Forces and potentials from energy bounds for ¹Σ⁺ and ³Σ⁺ in two electrons on charges 3/2, 3/2 and 1 (line, R = 1.25 bohr)

Two electrons move in the continuum around fixed point charges: X(1), X(2) and X(3) lie on a line in that order, with spacing R, where R = 1.25. In atomic units Ĥ = h₁ + h₂ + 1/r₁₂, with h = −∇²/2 − (3/2)/r_X(1) − (3/2)/r_X(2) − 1/r_X(3). Energies omit the Coulomb energy among the centres, (3/2)/1.25 + (9/4)/1.25 + (3/2)/2.5 = 3.6. The point group is C∞v, of whose rotations about the z axis only multiples of 45° are used to sort the states. In each of the sectors ¹Σ⁺ (totally symmetric) and ³Σ⁺, the levels are E₀ ≤ E₁ ≤ …, with each multiplet counted once. What does an enclosure of E₀ prove about the exact state?

Bounds are rounded outwards (lower ones and ρ down, upper ones up), and the factor 2λ + 2c − s is rounded up. Relative widths come from the printed numbers.

Certified lower bounds on the levels of h include −3.1716 (1σ), −2.2066 (2σ), −1.4049 (3σ) and −1.0595 (4σ). Their sums bound the levels of Ĥ, as the repulsion is positive. Bazley's projection, 1/r₁₂ ≥ (Q r₁₂ Q)⁻¹ with Q spanned by the pairs of 43 orbitals, restores part of it:

sector | some low configurations without repulsion | Bazley's E₀ ≥ | Bazley's E₁ ≥
¹Σ⁺ | (1σ)² −6.3432, 1σ 2σ −5.3782, 1σ 3σ −4.5765 | −5.4586 | −4.5474
³Σ⁺ | 1σ 2σ −5.3782, 1σ 3σ −4.5765, 1σ 4σ −4.2311 | −4.8152 | −4.0934

A normalized ψ of K correlated Gaussians has λ = ⟨Ĥ⟩ and r = (Ĥ − λ)ψ. Even with half its kinetic energy, h is certified to stay above −4.5. So with T the electrons' kinetic energy and any s > 0, Ĥ + c ≥ (T + s)/2 for c = 9 + s/2. Given ρ ≤ E₁ and μ ≥ ⟨r|(Ĥ + c)⁻¹|r⟩, the weighted Temple inequality bounds λ − E₀ by ε = μ(ρ + c)/(ρ − λ). Where Bazley's bound on E₀ is closer, ε is the distance to that. The part χ of ψ orthogonal to the exact state lies above ρ and has ⟨χ|Ĥ − E₀|χ⟩ ≤ ε, so ‖χ‖² ≤ b = ε/(ρ − λ) and ⟨χ|T|χ⟩ ≤ τ = 2ε + (2λ + 2c − s)b. By hydrogen's inequality ⟨χ|1/r|χ⟩ ≤ ‖χ‖‖∇χ‖, its 1/r₁₂ is at most √(bτ), and its Σ1/r over both electrons twice that. For an operator A ≥ 0, √⟨A⟩ obeys the triangle inequality, so the exact mean lies between the two values (√⟨ψ|A|ψ⟩ ± √⟨χ|A|χ⟩)², once the larger is divided by 1 − b. Each step is rounded outwards, with μ covering the rounding of λ, and each ± has one more unit in its last digit for the rounding of the root before it.

¹Σ⁺ has ρ = −4.548, s = 2 and c = 10. Some smaller bases give:

K | λ | μ | ε | b | τ | √(T in ψ) ± √τ | exact T
32 | −5.4205 | 0.00377 | 0.0236 | 0.0271 | 0.242 | 1.567 ± 0.493 | [1.1, 4.4]
64 | −5.42188 | 0.000474 | 0.00296 | 0.00339 | 0.0302 | 1.568 ± 0.175 | [1.9, 3.1]
128 | −5.422047 | 3.80×10⁻⁵ | 0.000238 | 0.000273 | 0.00244 | 1.5677 ± 0.0495 | [2.30, 2.62]

At K = 256 (51 s), λ = −5.4220602 and μ = 3.47×10⁻⁶. Rounding up, ε = 0.0000217, b = 0.0000217/0.8740602 = 2.49×10⁻⁵, τ = 2·0.0000217 + 7.16·2.49×10⁻⁵ = 0.000222 and √(bτ) = 7.44×10⁻⁵.

A | mean in ψ | its root ± √(bound in χ) | exact mean | relative width
T | 2.45775 | 1.5677 ± 0.0150 | [2.410, 2.506] | 3.9%
1/r₁₂ | 0.823708 | 0.90758 ± 0.00864 | [0.808, 0.840] | 3.9%
Σ1/r_X(1) | 2.13854 | 1.4624 ± 0.0123 | [2.102, 2.175] | 3.4%
Σ1/r_X(2) | 2.71899 | 1.6489 ± 0.0123 | [2.678, 2.760] | 3.0%
Σ1/r_X(3) | 1.41722 | 1.1905 ± 0.0123 | [1.388, 1.447] | 4.2%

³Σ⁺ has ρ = −4.094, s = 2 and c = 10. Some smaller bases give:

K | λ | μ | ε | b | τ | √(T in ψ) ± √τ | exact T
32 | −4.8067 | 0.00363 | 0.0085 | 0.0120 | 0.118 | 1.697 ± 0.345 | [1.8, 4.3]
64 | −4.80807 | 0.000476 | 0.00394 | 0.00552 | 0.0542 | 1.697 ± 0.234 | [2.1, 3.8]
128 | −4.808247 | 4.10×10⁻⁵ | 0.000340 | 0.000477 | 0.00469 | 1.6968 ± 0.0686 | [2.65, 3.12]

At K = 256 (52 s), λ = −4.8082608 and μ = 4.56×10⁻⁶. Rounding up, ε = 0.0000378, b = 0.0000378/0.7142608 = 5.30×10⁻⁵, τ = 2·0.0000378 + 8.39·5.30×10⁻⁵ = 0.000521 and √(bτ) = 0.000167.

A | mean in ψ | its root ± √(bound in χ) | exact mean | relative width
T | 2.87899 | 1.6968 ± 0.0230 | [2.80, 2.96] | 5.6%
1/r₁₂ | 0.54347 | 0.7372 ± 0.0131 | [0.524, 0.563] | 7.2%
Σ1/r_X(1) | 2.17780 | 1.4757 ± 0.0184 | [2.12, 2.24] | 5.5%
Σ1/r_X(2) | 2.24790 | 1.4993 ± 0.0184 | [2.19, 2.31] | 5.3%
Σ1/r_X(3) | 1.59217 | 1.2618 ± 0.0184 | [1.546, 1.639] | 5.8%

The total energy E is E₀ ∈ [λ − ε, λ] plus the centres' own 3.6. The virial theorem gives the force on a uniform stretch, −R dE/dR = E + ⟨T⟩:

state | E | E + ⟨T⟩ | dE/dR | the frame tends to
¹Σ⁺ | [−1.8221, −1.8220] | [0.5879, 0.6840] | [−0.548, −0.470] | expand
³Σ⁺ | [−1.2083, −1.2082] | [1.5917, 1.7518] | [−1.41, −1.27] | expand

The exact means are ordered (with overlapping ones in braces) as follows.
T: ¹Σ⁺ < ³Σ⁺
1/r₁₂: ³Σ⁺ < ¹Σ⁺
Σ1/r_X(1): {¹Σ⁺, ³Σ⁺}
Σ1/r_X(2): ³Σ⁺ < ¹Σ⁺
Σ1/r_X(3): ¹Σ⁺ < ³Σ⁺